Borromean windows of AAABB and its parts, in hollow wells

Particles move in the three-dimensional continuum at zero total momentum, with H = Σkᵢpᵢ² + gΣxᵢⱼ v(rᵢⱼ), p = −i∇ and v(r) = −r exp(−r). Here k = ħ²/2m is 1 for A and 1/4 for B, and x is 0 for AA, 1 for AB and 0.4 for BB. Like particles are bosons. For AAB, ABB, AAAB, AABB and AAABB, numbered as written, bound the critical g above which H has negative spectrum. Which can be bound while none of their parts is?

Bounds are rounded outwards (lower ones down, upper ones up), which can only narrow a proved window. The table's ratios come from the printed bounds, and are also rounded outwards.

Counting nodes at zero energy shows that p² + gv first binds at g₀ ∈ [0.67668, 0.67669]. So a pair binds at g₀(kᵢ + kⱼ)/x, which is in [0.8458, 0.8459] for AB and [0.8458, 0.8459] for BB.
If the kinetic energy T is at least Σaᵢⱼpᵢⱼ², with each pᵢⱼ conjugate to rᵢⱼ, then H ≥ 0 for g ≤ g₀ min(a/x). The naive shares (kᵢ + kⱼ)/(number of bodies − 1) drop each pair's overall motion, and Hall and Post's (kᵢ + kⱼ)(mᵢ + mⱼ)/Σm do not. Better still, take a simplex with squared edges Dᵢⱼ, put (Dⱼₗ − Dᵢₗ)/2Dᵢⱼ of each spectator's pₗ into pᵢⱼ, match T whenever pᵢ = −pⱼ and the rest vanish, and tune D until a is nearly proportional to x. Shares and their equations are exact rationals, used unrounded, and decimals of a/x are rounded down. In the other direction, a trial state has negative energy above g = ⟨T⟩/⟨−Σxv⟩.

AAB. For AB, the naive a/x = 5/8 gives 0.4229, and Hall and Post's 25/24 gives 0.7048. Edges D₁₂ = 61 and D₁₃ = 34 give p₁₂ = (p₁ − p₂)/2 and p₁₃ = (p₁ − p₃)/2 − (27/68)p₂. Matching needs
a₁₂ + (3721/2312) a₁₃ = 2
(1/4) a₁₂ + (4673/4624) a₁₃ = 5/4
so T = (29/1875) p₁₂² + (2312/1875) (p₁₃² + p₂₃²). Now a/x ≥ 1.233, and nothing binds up to 0.8343. A Gaussian with ⟨r²⟩ ≈ (58.4, 32.5) has ⟨T⟩ ≤ 0.1716 and ⟨Σxv⟩ ≤ −0.1390, so its energy is negative from g = 1.2346.

ABB. For AB and BB, the naive a/x = (5/8, 5/8) gives 0.4229, and Hall and Post's (25/36, 10/9) gives 0.4699. Edges D₁₂ = 38 and D₂₃ = 25 give p₁₂ = (p₁ − p₂)/2 − (13/76)p₃ and p₂₃ = (p₂ − p₃)/2. Matching needs
1.4503 a₁₂ + (1/4) a₂₃ ≈ 1.25
0.2164 a₁₂ + a₂₃ ≈ 0.5
so T ≈ 0.8058 (p₁₂² + p₁₃²) + 0.3256 p₂₃². Now a/x ≥ (0.8057, 0.8140), and nothing binds up to 0.5452. A Gaussian with ⟨r²⟩ ≈ (35.2, 24.8) has ⟨T⟩ ≤ 0.1329 and ⟨Σxv⟩ ≤ −0.1643, so its energy is negative from g = 0.8089.

AAAB. For AB, the naive a/x = 5/12 gives 0.2819, and Hall and Post's 25/28 gives 0.6041. Edges D₁₂ = 65 and D₁₄ = 36 give p₁₂ = (p₁ − p₂)/2 and p₁₄ = (p₁ − p₄)/2 − (29/72)(p₂ + p₃). Matching needs
(3/2) a₁₂ + 1.6300 a₁₄ ≈ 2
(1/2) a₁₂ + 1.0189 a₁₄ ≈ 1.25
so T ≈ 0.0004056 (p₁₂² + p₁₃² + p₂₃²) + 1.227 (p₁₄² + p₂₄² + p₃₄²). Now a/x ≥ 1.226, and nothing binds up to 0.8296. A Gaussian with ⟨r²⟩ ≈ (58.6, 32.5) has ⟨T⟩ ≤ 0.2551 and ⟨Σxv⟩ ≤ −0.2085, so its energy is negative from g = 1.2236.

AABB. For AB and BB, the naive a/x = (5/12, 5/12) gives 0.2819, and Hall and Post's (5/8, 1) gives 0.4229. Edges D₁₂ = 100, D₁₃ = 61 and D₃₄ = 32 give p₁₂ = (p₁ − p₂)/2, p₁₃ = (p₁ − p₃)/2 − (39/122)p₂ − (29/122)p₄ and p₃₄ = (p₃ − p₄)/2. Matching needs
a₁₂ + 2.6874 a₁₃ ≈ 2
(1/4) a₁₂ + 1.5834 a₁₃ + (1/4) a₃₄ ≈ 1.25
0.2752 a₁₃ + a₃₄ ≈ 0.5
so T ≈ 0.007015 p₁₂² + 0.7416 (p₁₃² + p₁₄² + p₂₃² + p₂₄²) + 0.2959 p₃₄². Now a/x ≥ (0.7415, 0.7397), and nothing binds up to 0.5005. A Gaussian with ⟨r²⟩ ≈ (57.1, 35.3, 20.3) has ⟨T⟩ ≤ 0.2223 and ⟨Σxv⟩ ≤ −0.2983, so its energy is negative from g = 0.7453.

AAABB. For AB and BB, the naive a/x = (5/16, 5/16) gives 0.2114, and Hall and Post's (25/44, 10/11) gives 0.3844. Edges D₁₂ = 171, D₁₄ = 102 and D₄₅ = 46 give p₁₂ = (p₁ − p₂)/2, p₁₄ = (p₁ − p₄)/2 − (23/68)(p₂ + p₃) − (14/51)p₅ and p₄₅ = (p₄ − p₅)/2. Matching needs
(3/2) a₁₂ + 2.8106 a₁₄ ≈ 2
(1/2) a₁₂ + 1.6603 a₁₄ + (1/4) a₄₅ ≈ 1.25
0.3051 a₁₄ + a₄₅ ≈ 0.5
so T ≈ 0.006423 (p₁₂² + p₁₃² + p₂₃²) + 0.7082 (p₁₄² + p₁₅² + p₂₄² + p₂₅² + p₃₄² + p₃₅²) + 0.2840 p₄₅². Now a/x ≥ (0.7081, 0.7098), and nothing binds up to 0.4791. A Gaussian with ⟨r²⟩ ≈ (58.2, 35.2, 17.8) has ⟨T⟩ ≤ 0.3087 and ⟨Σxv⟩ ≤ −0.4322, so its energy is negative from g = 0.7143.

Sums of correlated Gaussians (their number and time in brackets) give upper bounds. A cluster also has negative spectrum once any part of it does, which gives the better upper bound 0.8459 for AAB (from AB) and 0.8459 for AAAB (from AB). The last column is the critical g relative to the g at which one of the cluster's pairs first binds, so it is at most 1.
cluster | critical g ≥ | ≤, small basis | ≤, large basis | ratio
AAB | 0.8343 | 0.8477 (8, 0.2 s) | 0.8463 (32, 1.3 s) | [0.986, 1.000]
ABB | 0.5452 | 0.6571 (8, 0.3 s) | 0.6538 (32, 2.3 s) | [0.644, 0.773]
AAAB | 0.8296 | 0.8644 (6, 0.4 s) | 0.8466 (28, 4.7 s) | [0.980, 1.000]
AABB | 0.5005 | 0.6139 (10, 0.9 s) | 0.6116 (48, 14 s) | [0.591, 0.724]
AAABB | 0.4791 | 0.5926 (6, 0.9 s) | 0.5877 (28, 21 s) | [0.566, 0.695]
For AAB no window below the pair's 0.8458 is proved. ABB is bound with no bound part for 0.6538 < g ≤ 0.8458. For AAAB no window below the pair's 0.8458 is proved. AABB has negative spectrum before any pair does, but ABB is only excluded up to 0.5452, so which of them binds first is undecided. AAABB has negative spectrum before any pair does, but AABB is only excluded up to 0.5005, so which of them binds first is undecided.